The second electron miniband of a GaAs/AlGaAs superlattice with six layers in 21.9 nm

At zero in-plane momentum, an electron's envelope u(z) has H = −(d/dz) p (d/dz) + V, with p = (38.1/m) meV nm² for a relative mass m. These model layers repeat without end:

layer | material | d (nm) | V (meV) | m
1 | Al0.2Ga0.8As | 1.2 | 165 | 0.084
2 | GaAs | 5 | 0 | 0.067
3 | Al0.2Ga0.8As | 2.5 | 165 | 0.084
4 | GaAs | 5 | 0 | 0.067
5 | Al0.2Ga0.8As | 1.2 | 165 | 0.084
6 | GaAs | 7 | 0 | 0.067

Enclose miniband 2 for all Bloch vectors, in meV.

All bounds are rounded outwards (lower ones down, upper ones up). Widths, gaps and percentages come from the printed bounds.

A free (Neumann) cut lets u jump, so it can only lower the levels. A hard (Dirichlet) one forces u = 0, and can only raise them. Neither leaves any dependence on the Bloch vector. Cutting all six interfaces leaves boxes with levels V + p(jπ/d)², from j = 0 if free and j = 1 if hard. Here p ≈ 453.6, 568.7, 453.6, 568.7, 453.6, 568.7 and pπ²/d² ≈ 3109, 224.5, 716.3, 224.5, 3109, 114.5. Rounded outwards, the free levels start 0, 0, 0 and the hard ones 115, 225, 225.

Cutting through the middles of layers 1, 3 and 5 leaves three wells.

between layers | lowest free levels ≥ | lowest hard levels ≤
1 and 3 | 36.0, 198.3 | 113.8, 460.9
3 and 5 | 36.0, 198.3 | 113.8, 460.9
5 and 1 | 20.3, 127.0 | 78.9, 316.8

Sorted, these put miniband 2 in [36.0, 113.8] and miniband 3 above 36.0, which doesn't separate them.

Each level is certified by a count. A layer's solution with end values u and w gives ⟨H − E⟩ = a(u² + w²) − 2buw, where q = √(|E − V|/p), a = pq cot qd and b = pq/sin qd (hyperbolic if E < V). Adding these forms gives an exact Schur complement, a cyclic matrix in which neighbouring interfaces couple by −b (the last by +b if u is antiperiodic). So the levels below E number Σ ⌊qd/π⌋, over layers with E > V, plus that matrix's negative pivots (Wittrick–Williams).

By Floquet theory the bottom of miniband 2 is the second antiperiodic level. At E = 49.4, with p and q unrounded in the later columns:

layer | E − V | q | qd | a | b
1 | −115.6 | 0.5048 | 0.606 | 423.12 | 355.81
2 | 49.4 | 0.2947 | 1.474 | 16.33 | 168.40
3 | −115.6 | 0.5048 | 1.262 | 268.87 | 140.92
4 | 49.4 | 0.2947 | 1.474 | 16.33 | 168.40
5 | −115.6 | 0.5048 | 0.606 | 423.12 | 355.81
6 | 49.4 | 0.2947 | 2.063 | −89.91 | 190.20

From the interface before layer 1, the diagonal is 333.21, 439.45, 285.20, 285.20, 439.45, 333.21 and the corner entry 190.20. These rounded entries have pivots 333, 59.5, −191, 389, 367, 4.4, of the same signs as the exact ones, so the count is 0 + 1 = 1 and the bottom is above 49.4.

The top of miniband 2 is the second periodic level. At E = 70:

layer | E − V | q | qd | a | b
1 | −95 | 0.4577 | 0.549 | 415.23 | 359.62
2 | 70 | 0.3509 | 1.754 | −37.02 | 202.92
3 | −95 | 0.4577 | 1.144 | 254.45 | 147.15
4 | 70 | 0.3509 | 1.754 | −37.02 | 202.92
5 | −95 | 0.4577 | 0.549 | 415.23 | 359.62
6 | 70 | 0.3509 | 2.456 | −243.90 | 315.11

From the interface before layer 1, the diagonal is 171.33, 378.21, 217.43, 217.43, 378.21, 171.33 and the corner entry −315.11. These rounded entries have pivots 171, −377, 327, 151, 106, −2.2, of the same signs as the exact ones, so the count is 0 + 2 = 2 and the top is below 70.

Bisecting on the same count gives the levels for each choice of cut:

cut at | bottom ≥ | top ≤ | excess over the last row's width | time
every interface | 0 | 225 | 1000% | –
every barrier | 36.0 | 113.8 | 280% | 0.4 s
middle of layer 1 only | 41.7 | 74.8 | 62% | 0.1 s on average
middle of layer 2 only | 48.9 | 72.9 | 17% | –
middle of layer 3 only | 49.48 | 69.93 | none to these digits | –
middle of layer 4 only | 48.9 | 72.9 | 17% | –
middle of layer 5 only | 41.7 | 74.8 | 62% | –
middle of layer 6 only | 31.9 | 70.0 | 86% | –
no cut | 49.48 | 69.93 | – | 74 ms

The free cut in layer 1 loses about 7.8 at the bottom. Adding γu² just after it and subtracting γu² just before it changes nothing in the uncut crystal, but makes the bound 47.87 at γ = 74, 49.48 at γ = 150 and 47.28 at γ = 300 meV nm. These γ are chosen from the uncut crystal's edge state, as about half, once and twice its p(du/dz)/u ≈ 148 there.

With no cut, the bottom is also at most 49.49 and the top at least 69.92, so the width lies in [20.43, 20.45]. Miniband 1 ends in [31.90, 31.91], so the gap below lies in [17.57, 17.59]. Miniband 3 starts in [74.81, 74.82], so the gap above lies in [4.88, 4.90].